Heisenberg network of seven spins with a staggered mode

With Pauli matrices X, Y, Z, and no cut-off on the quanta, whose energy is the unit,
H = h + a†a + gV(a + a†), g = 0.3,
h = 0.25(X₁X₂ + Y₁Y₂ + Z₁Z₂ + X₂X₃ + Y₂Y₃ + Z₂Z₃ + X₂X₇ + Y₂Y₇ + Z₂Z₇ + X₃X₄ + Y₃Y₄ + Z₃Z₄ + X₄X₅ + Y₄Y₅ + Z₄Z₅ + X₄X₆ + Y₄Y₆ + Z₄Z₆ + X₆X₇ + Y₆Y₇ + Z₆Z₇),
V = Z₁ − Z₂ + Z₃ − Z₄ + Z₅ − Z₆ + Z₇.
Enclose the lowest energy E.

Bounds are rounded outwards (lower ones down, upper ones up). Gaps come from the printed numbers.

h has the lowest level −2.826. With |A|² = A†A, dropping |a + gV|² leaves h − 0.09V² ≥ −6.011, where
V² = 7 − 2(Z₁Z₂ − Z₁Z₃ + Z₁Z₄ − Z₁Z₅ + Z₁Z₆ − Z₁Z₇ + Z₂Z₃ − Z₂Z₄ + Z₂Z₅ − Z₂Z₆ + Z₂Z₇ + Z₃Z₄ − Z₃Z₅ + Z₃Z₆ − Z₃Z₇ + Z₄Z₅ − Z₄Z₆ + Z₄Z₇ + Z₅Z₆ − Z₅Z₇ + Z₆Z₇).
The bound ignores the commutators
C = [h, V] = i(X₁Y₂ − Y₁X₂ − X₂Y₃ + Y₂X₃ − X₂Y₇ + Y₂X₇ + X₃Y₄ − Y₃X₄ − X₄Y₅ + Y₄X₅ − X₆Y₇ + Y₆X₇),
D = [V, C] = −4(X₁X₂ + Y₁Y₂ + X₂X₃ + Y₂Y₃ + X₂X₇ + Y₂Y₇ + X₃X₄ + Y₃Y₄ + X₄X₅ + Y₄Y₅ + X₆X₇ + Y₆Y₇),
C†C = 12 − 2(Z₁Z₂ − X₁X₃ − Y₁Y₃ − X₁X₇ − Y₁Y₇ + Z₂Z₃ − X₂X₄ − Y₂Y₄ − X₂X₆ − Y₂Y₆ + Z₂Z₇ + Z₃Z₄ − X₃X₅ − Y₃Y₅ − X₃X₇ − Y₃Y₇ + Z₄Z₅ + Z₆Z₇) + 2(X₁Y₂X₃Y₄ − X₁Y₂Y₃X₄ − Y₁X₂X₃Y₄ + Y₁X₂Y₃X₄ − X₁Y₂X₄Y₅ + X₁Y₂Y₄X₅ + Y₁X₂X₄Y₅ − Y₁X₂Y₄X₅ − X₁Y₂X₆Y₇ + X₁Y₂Y₆X₇ + Y₁X₂X₆Y₇ − Y₁X₂Y₆X₇ + X₂Y₃X₄Y₅ − X₂Y₃Y₄X₅ − Y₂X₃X₄Y₅ + Y₂X₃Y₄X₅ − X₂X₃Y₄Y₇ + X₂Y₃X₄Y₇ + Y₂X₃Y₄X₇ − Y₂Y₃X₄X₇ + X₂Y₃X₆Y₇ − X₂Y₃Y₆X₇ − Y₂X₃X₆Y₇ + Y₂X₃Y₆X₇ + X₂X₄Y₅Y₇ − X₂Y₄X₅Y₇ − Y₂X₄Y₅X₇ + Y₂Y₄X₅X₇ − X₃Y₄X₆Y₇ + X₃Y₄Y₆X₇ + Y₃X₄X₆Y₇ − Y₃X₄Y₆X₇ + X₄Y₅X₆Y₇ − X₄Y₅Y₆X₇ − Y₄X₅X₆Y₇ + Y₄X₅Y₆X₇).

Eigenstates have ⟨[H, Va]⟩ = ⟨(C − V)a − gV²⟩ = 0. Adding cg times this and its adjoint turns the square into |a + g(1 − c)V − gcC|², and leaves h − g²[(1 + c²)V² − c(1 − c)D + c²C†C]. Its lowest level, a lower bound on E for any c, is at least −5.994 at c = 0.02, −5.988 at 0.03, −5.981 at 0.05, −5.990 at 0.1 and −6.037 at 0.15 (near the best of eleven values tried, 60 ms in all). For c = 0.05 the operator is
h − 0.090225V² + 0.004275D − 0.000225C†C.

The adiabatic bound works with the coordinate q = (a + a†)/2 instead. The zero-point energy of an oscillator of frequency κ gives a†a ≥ (1 − κ²)q² − (1 − κ)/2, and what is left can be minimized at each q. The lowest level of h + 0.6qV is concave in q, so it lies above its chords, and its slope is at most 4.2 in size. At q = 0, ±0.4, …, ±2.8 it is at least −2.826, −3.772, −5.163, −6.7, −8.295, −9.919, −11.56, −13.211. With κ = 0.05 the worst piece is −1.714 − 4.1025q + 0.9975q² − 0.475, at q ≈ 2.056, so E ≥ −6.408. A finer and wider grid gives −6.407 at κ = 0.05, and a coherent state at q = 2 gives E ≤ −5.918.

Ritz gives −3.684 with 1 quantum, −4.406 with 2, −5.272 with 4, −5.856 with 8 and −5.931943 with 16. From below, E ≥ x if every 128×128 pivot Fₙ = h + n − x − (n + 1)g²VFₙ₊₁⁻¹V is positive, where a completed square shows Fₙ ≥ n/2 for large n. With that and Ritz at 35 quanta, E is in [−5.9319674, −5.9319673] (0.5 s). Relative to the shift from h's level (≈ 3.11) the gaps are 2.5% (square), 1.6% (commutator) and 15% (adiabatic).

uncertified means | h | V² | D | C†C
lowest level at c = 0 | −1.90 | 45.66 | 11.09 | 22.74
at c = 0.05 | −1.86 | 46.11 | 10.33 | 22.95
Ritz state, with ⟨a†a⟩ ≈ 4.2 | −1.76 | 46.92 | 8.61 | 23.95

As g varies, with the lower bounds on the left:
g | square | commutator (c) | adiabatic (κ) | E | coherent state
0.075 | −2.920 | −2.903 (0.2) | −3.058 (0.75) | [−2.886, −2.885] | −2.857
0.15 | −3.304 | −3.257 (0.15) | −3.544 (0.3) | [−3.195, −3.194] | −3.131
0.225 | −4.293 | −4.249 (0.1) | −4.629 (0.1) | [−4.184, −4.183] | −4.156
0.3 | −6.011 | −5.981 (0.05) | −6.407 (0.05) | [−5.932, −5.931] | −5.918
0.45 | −11.343 | −11.326 (0.03) | −11.797 (0.05) | [−11.300, −11.299] | −11.296
0.6 | −18.990 | −18.979 (0.02) | −19.462 (0) | [−18.963, −18.962] | −18.958